15 strictly correlated electrons in a dome-shaped dot

In the continuous plane, 15 electrons have a density ρ ∝ (1 − r²/4) for r < 2. Pairs at distance d repel with w = 1/√(d² + 1). V is the least mean repulsion of any plan, a joint distribution of the 15 positions with density ρ.

Bounds on V are rounded outwards (lower ones down, upper ones up), and percentages come from the printed numbers.

A first bound uses only ∫r²ρ = 15·(4/3) = 20. As Σ_{i<j} d² = 15Σ|r_i|² − |Σr_i|², the mean d² of the 105 pairs is at most (1/7)·20 ≈ 2.86, and since w is falling and convex in d², V is at least 105 times w at that d²: V ≥ 53.4.

Upper bounds. The mean number N(r) within r is 1, 2, … at r = 0.368, 0.526, 0.650, 0.758, 0.857, 0.950, 1.04, 1.13, 1.21, 1.30, 1.39, 1.49, 1.59, 1.72. Cut ρ into 1500 thin annuli of equal weight, deal them into 100 equally likely configurations, optimize each one's angles and rotate it at random. Placing electrons at N(r) = t, 1 + t, 2 + t, … for 0 < t < 1 gives V ≤ 60.1312, the zigzag t, 2 − t, 2 + t, 4 − t, 4 + t, … gives 60.1103, and annealing the deal gives 60.1088 (7 s).

Lower bounds. Suppose w ≥ g = u(r) + u(r′) + Σ_{l≤L} K_l(r, r′) cos lθ at all radii and mutual angles θ, where each kernel K_l is positive semidefinite. Summed over all pairs and self-pairs, its term is a sum of squared multipole moments, which average at least those of ρ (zero for l > 0). So V ≥ 14∫ρu + ½∬ρρK₀ − ½Σ∫ρK_l(r, r). A semidefinite program finds g in 20 radial splines, and interval arithmetic checks it everywhere, lowering it slightly where needed. Gaps to the best plan are relative to its repulsion:
L | unknowns | V ≥ | gap | time | g at r = r′ = 1.1
0 | 210 | 46.6815 | 22% | 5 s | 0.414
1 | 420 | 56.5222 | 6.0% | 7 s | 0.540 + 0.174 cos θ
2 | 630 | 59.0589 | 1.7% | 6 s | 0.585 + 0.225 cos θ + 0.054 cos 2θ
3 | 840 | 59.7972 | 0.52% | 8 s | 0.603 + 0.247 cos θ + 0.071 cos 2θ + 0.019 cos 3θ
4 | 1050 | 60.0164 | 0.15% | 11 s | 0.609 + 0.255 cos θ + 0.077 cos 2θ + 0.024 cos 3θ + 0.007 cos 4θ
6 | 1470 | 60.0953 | 0.022% | 15 s | 0.613 + 0.259 cos θ + 0.081 cos 2θ + 0.028 cos 3θ + 0.010 cos 4θ + 0.003 cos 5θ + 0.001 cos 6θ
8 | 1890 | 60.0983 | 0.017% | 18 s | 0.613 + 0.260 cos θ + 0.081 cos 2θ + 0.028 cos 3θ + 0.010 cos 4θ + 0.004 cos 5θ + 0.001 cos 6θ
Terms of g under 0.0005 in size are left out.

So 60.0983 ≤ V ≤ 60.1088. What follows is uncertified.

The bound's derivative approximates the Kantorovich potential v = δV/δρ; a trap −v would balance the repulsion. The last three columns are averages over the best plan, for an electron at r and for the count within r:
r | N(r) | ρ | v − v(1.9) | outward force | distance to nearest neighbour | count's variance
0.16 | 0.19 | 2.4 | 3.37 | 0.41 | 0.62 | 0.2
0.28 | 0.58 | 2.3 | 3.30 | 0.71 | 0.65 | 0.2
0.54 | 2.11 | 2.2 | 3.03 | 1.3 | 0.65 | 0.4
0.72 | 3.64 | 2.1 | 2.76 | 1.7 | 0.67 | 0.3
0.88 | 5.25 | 1.9 | 2.47 | 2.0 | 0.67 | 0.2
1 | 6.56 | 1.8 | 2.22 | 2.2 | 0.70 | 0.5
1.1 | 7.70 | 1.7 | 1.99 | 2.3 | 0.68 | 0.2
1.3 | 10.00 | 1.4 | 1.50 | 2.5 | 0.70 | 0.3
1.4 | 11.10 | 1.2 | 1.24 | 2.6 | 0.76 | 0.5
1.6 | 13.06 | 0.86 | 0.736 | 2.5 | 0.93 | 0.2
1.8 | 14.46 | 0.45 | 0.243 | 2.4 | 1.1 | 0.3
1.9 | 14.86 | 0.23 | 0 | 2.3 | 1.1 | 0.1

How closely the rounded series for g follow w at r = r′ = 1.1 (rounded and not yet lowered, they can slightly exceed it):
θ | w | L = 1 | L = 2 | L = 4 | L = 8
15° | 0.961 | 0.708 | 0.849 | 0.942 | 0.960
30° | 0.869 | 0.691 | 0.807 | 0.865 | 0.869
45° | 0.765 | 0.663 | 0.744 | 0.765 | 0.764
60° | 0.673 | 0.627 | 0.671 | 0.671 | 0.673
75° | 0.598 | 0.585 | 0.596 | 0.595 | 0.599
90° | 0.541 | 0.540 | 0.531 | 0.539 | 0.541
105° | 0.497 | 0.495 | 0.480 | 0.497 | 0.496
120° | 0.465 | 0.453 | 0.446 | 0.464 | 0.465
150° | 0.426 | 0.389 | 0.417 | 0.423 | 0.426
180° | 0.414 | 0.366 | 0.414 | 0.414 | 0.413

Each program's dual is a relaxed pair distribution. In any plan 15 + 2⟨Σ_{i<j} cos lθ⟩ is a mean square, but these distributions need to keep it nonnegative only for l ≤ L:
l | L = 1 | L = 2 | L = 4 | L = 8 | plan
1 | 0.5 | 0.2 | 0.2 | 0.2 | 0.2
2 | −190 | 2.0 | 0.7 | 0.7 | 0.7
3 | 58 | −180 | 1.8 | 1.0 | 1.2
4 | 206 | 67 | 4 | 5 | 3
5 | −52 | 40 | −130 | 6 | 10
6 | −154 | 178 | 82 | 4 | 2.7